Bound states of a waveguide link with two leads

· ↑ · · · ·
· A B · · ↑
· C D E F G
· H I J K ·
L M N O · ·
· P · · · ·

A to P are unit squares. Each arrow continues its row or column to infinity. With hard walls, bound the eigenvalues λₙ of −∇² below the continuum.

Bounds are rounded outwards (lower ones down, upper ones up). Gaps and binding energies come from the printed numbers.

The leads are 1 wide, so the continuum's edge is π² = 9.869604. Hersch's method gives each shared border its own number p, and adds p∫ψ² over that border to the energy on one side and −p∫ψ² on the other, which changes nothing in total. Each piece then separates into intervals with these Robin coefficients at their ends (∞ at walls), and λ₁ is at least the lowest piece's level. The table gives each interval's two coefficients and its ground state, with rounded constants and coordinates measured within the piece, and adds up the exact levels, each rounded down.

piece | x ends: ground state | y ends: ground state | level ≥
A | (∞, −0.33): sin(1.33x) | (−0.8, 2.87): sinh(0.366(1−y) + 0.13) | 1.76 − 0.14 = 1.62
B | (0.33, ∞): sin(1.76(1−x)) | (−1.44, ∞): sinh(1.20(1−y)) | 3.08 − 1.45 = 1.63
C | (∞, −0.55): sin(1.11x) | (−0.18, 0.8): cos(0.627y + 0.28) | 1.23 + 0.39 = 1.62
D | (0.55, 0.6): cos(1.02x − 0.49) | (−0.26, 1.44): sin(0.756(1−y) + 0.48) | 1.04 + 0.57 = 1.61
E | (−0.6, 0.85): sinh(0.490(1−x) + 0.66) | (−0.29, ∞): sin(1.36(1−y)) | −0.25 + 1.85 = 1.60
F | (−0.85, 2.14): sinh(0.610(1−x) + 0.29) | (−0.22, ∞): sin(1.42(1−y)) | −0.38 + 2.00 = 1.62
G | (−2.14, ∞): sinh(2.07(1−x)) | (∞, 2.87): sin(2.44y) | −4.30 + 5.94 = 1.64
H | (∞, −0.6): sin(1.05x) | (0.36, 0.18): cos(0.714y − 0.47) | 1.10 + 0.50 = 1.60
I | (0.6, 0.29): cos(0.900x − 0.59) | (0.64, 0.26): cos(0.900y − 0.62) | 0.80 + 0.80 = 1.60
J | (−0.29, 1.39): sin(0.711(1−x) + 0.47) | (1.07, 0.29): cos(1.06y − 0.79) | 0.50 + 1.12 = 1.62
K | (−1.39, ∞): sinh(1.12(1−x)) | (∞, 0.22): sin(1.70y) | −1.27 + 2.88 = 1.61
L | (∞, −2.89): sinh(2.87x) | (∞, ∞): sin(πy) | −8.25 + 9.86 = 1.61
M | (2.89, −0.34): sin(0.908x + 0.30) | (2.89, −0.36): sin(0.887y + 0.30) | 0.82 + 0.78 = 1.60
N | (0.34, 0.3): cos(0.779x − 0.41) | (∞, −0.64): sin(1.00y) | 0.60 + 1.00 = 1.60
O | (−0.3, ∞): sin(1.35(1−x)) | (∞, −1.07): sinh(0.461y) | 1.82 − 0.22 = 1.60
P | (∞, ∞): sin(πx) | (∞, −2.89): sinh(2.87y) | 9.86 − 8.25 = 1.61

The leads at A and G, with p = −2.87, have π² − 2.87² ≥ 1.63. So λ₁ ≥ 1.60.

Cutting off a lead 1.5 widths down with a Robin wall of coefficient κ leaves a tail that costs at least its threshold minus κ². So λₙ is at least the smaller of that and the cut region's n-th level, which finite elements bound by Lehmann–Goerisch. The same functions, with tails that decay at the rate κ, give upper bounds. Binding is the edge minus the upper bound.

n | κ | lower | upper | binding/edge | gap/binding
1 | 2.854 | 1.71843 | 1.71844 | 82.6% | 0.00012%
2 | 2.476 | 3.73508 | 3.73510 | 62.2% | 0.00033%
3 | 2.425 | 3.98480 | 3.98483 | 59.6% | 0.00051%
4 | 1.956 | 6.03944 | 6.03965 | 38.8% | 0.0055%
5 | 1.835 | 6.50008 | 6.50014 | 34.1% | 0.0018%
6 | 1.459 | 7.73944 | 7.73959 | 21.6% | 0.0070%
7 | 0.923 | 9.01723 | 9.01735 | 8.64% | 0.014%
8 | 0.4821 | 9.63691 | 9.63706 | 2.36% | 0.065%

Neumann cuts at the arrows' tails leave level 9 at or above 10.01, so exactly eight levels lie below the edge. The maps give the trial probabilities in percent (uncertified), with the sign of ψ, or ± where both signs matter.

n = 1, with under 1% in the leads:
 ·  1  1  ·  ·  ·
 ·  6 17  7  1 <1
 ·  9 28 15  1  ·
<1  3  8  3  ·  ·
 · <1  ·  ·  ·  ·

n = 2, with under 1% in the leads:
  ·  −7  −6   ·   ·   ·
  · −15 −11  +9  +8  <1
  ·  −6  ±4 +21  +8   ·
 <1  −1  ±1  +3   ·   ·
  ·  <1   ·   ·   ·   ·

n = 3, with under 1% in the leads:
  ·  −5  −6   ·   ·   ·
  ·  −5 −12  −8  −4  <1
  ·  +8 +10  ±4  −3   ·
 <1 +16 +16  +2   ·   ·
  ·  +1   ·   ·   ·   ·

n = 4, with under 1% in the leads:
  ·  <1  <1   ·   ·   ·
  ·  +1  −1  +5 +18  +2
  ·  +8  −9  ±9  +9   ·
 +2 +21  ±5  −8   ·   ·
  ·  +2   ·   ·   ·   ·

n = 5, with 2% in the leads:
  · +23 +12   ·   ·   ·
  ·  ±6 ±10  −3  <1  <1
  ·  −6 ±11  ±5  +1   ·
 <1  +3  +9  +9   ·   ·
  ·  <1   ·   ·   ·   ·

n = 6, with 1% in the leads:
  ·  <1  +2   ·   ·   ·
  · −10 ±12 +12  −8  −4
  ·  −9  ±5  ±3  −5   ·
 +3 +19  ±2  −2   ·   ·
  ·  +3   ·   ·   ·   ·

n = 7, with 13% in the leads:
  ·  <1  +1   ·   ·   ·
  ·  −6  +5  ±1 +13 +26
  ·  −6  +3 −13  −3   ·
 −1  ±2  +6  ±1   ·   ·
  ·  <1   ·   ·   ·   ·

n = 8, with 25% in the leads:
  · +17  ±2   ·   ·   ·
  ·  −7  −7  +2  ±1  −2
  ·  ±3  +9  ±3  <1   ·
 −2  −7  ±2  −9   ·   ·
  ·  −2   ·   ·   ·   ·